Anticommutation bounds for the XY model on a ring of 12

With Pauli matrices X, Y, Z on 12 sites, H is the sum of
4XᵢXⱼ − YᵢYⱼ on i–j = 1–2, 1–12, 2–3, 3–4, 4–5, 5–6, 6–7, 7–8, 8–9, 9–10, 10–11, 11–12
Bound its lowest eigenvalue E₀.

Bounds, including those on the stars' eigenvalues, are rounded outwards (lower ones down, upper ones up). Percentages come from the printed bounds.

The 24 terms alone give E₀ ≥ −12×4 − 12×1 = −60. If strings P anticommute in pairs, (Σ cP)² = Σ c². Split H into such groups, and add up their minima:
  4X₁X₂ − Y₂Y₃ ≥ −√17
  −Y₁Y₂ + 4X₁X₁₂ ≥ −√17
  −Y₁Y₁₂ + 4X₁₁X₁₂ ≥ −√17
  4X₂X₃ − Y₃Y₄ ≥ −√17
  4X₃X₄ − Y₄Y₅ ≥ −√17
  4X₄X₅ − Y₅Y₆ ≥ −√17
  4X₅X₆ − Y₆Y₇ ≥ −√17
  4X₆X₇ − Y₇Y₈ ≥ −√17
  4X₇X₈ − Y₈Y₉ ≥ −√17
  4X₈X₉ − Y₉Y₁₀ ≥ −√17
  4X₉X₁₀ − Y₁₀Y₁₁ ≥ −√17
  4X₁₀X₁₁ − Y₁₁Y₁₂ ≥ −√17
So E₀ ≥ −12×√17 ≥ −49.478.

Or split H into stars, each with half of each of one site's bonds. Their lowest eigenvalues are at least −4.124 for {1…12}, so E₀ ≥ −49.488.

From above, take a stabilizer state with X₁X₂ = X₁X₁₂ = X₂X₃ = X₃X₄ = X₄X₅ = X₅X₆ = X₆X₇ = X₇X₈ = X₈X₉ = X₉X₁₀ = X₁₀X₁₁ = −1. Then X₁₁X₁₂ = X₁X₂·X₁X₁₂·X₂X₃·X₃X₄·X₄X₅·X₅X₆·X₆X₇·X₇X₈·X₈X₉·X₉X₁₀·X₁₀X₁₁ = −1. The other 12 terms average 0, as each anticommutes with one of these (Y₁Y₂ with X₁X₁₂, Y₁Y₁₂ with X₁X₂, Y₂Y₃ with X₁X₂, Y₃Y₄ with X₂X₃, Y₄Y₅ with X₃X₄, Y₅Y₆ with X₄X₅, Y₆Y₇ with X₅X₆, Y₇Y₈ with X₆X₇, …). So E₀ ≤ −12×4 = −48.

A Lanczos vector on 4096 states certifies E₀ ≤ −48.75344. Relative to that upper bound, the groups are 1.5% off, the stars 1.5% and the stabilizer state 1.5%. A moment bound minimizes ⟨H⟩ requiring only ⟨O†O⟩ ≥ 0, for O in the span of 1 and:
  the 36 single Paulis (18 moments after symmetry): no gain over −60
  the 24 terms, knowing only which anticommute (Lovász): E₀ ≥ −49.478, 1.5% off
  the terms, with their true products (20 moments): E₀ ≥ −49.478, 1.5% off
  + all strings on a site or bond (90 moments): E₀ ≥ −49.001, 0.51% off
  + products of touching terms (139 moments, 0.2 s): E₀ ≥ −48.7587, 0.011% off
  + products of any two terms (454 moments, 7 s): E₀ ≥ −48.7535, <0.001% off

Uncertified means of each type of term:
term | Lovász | last relaxation | a ground state
XX | −0.970 | −0.984 | −0.984
YY | 0.243 | 0.126 | 0.126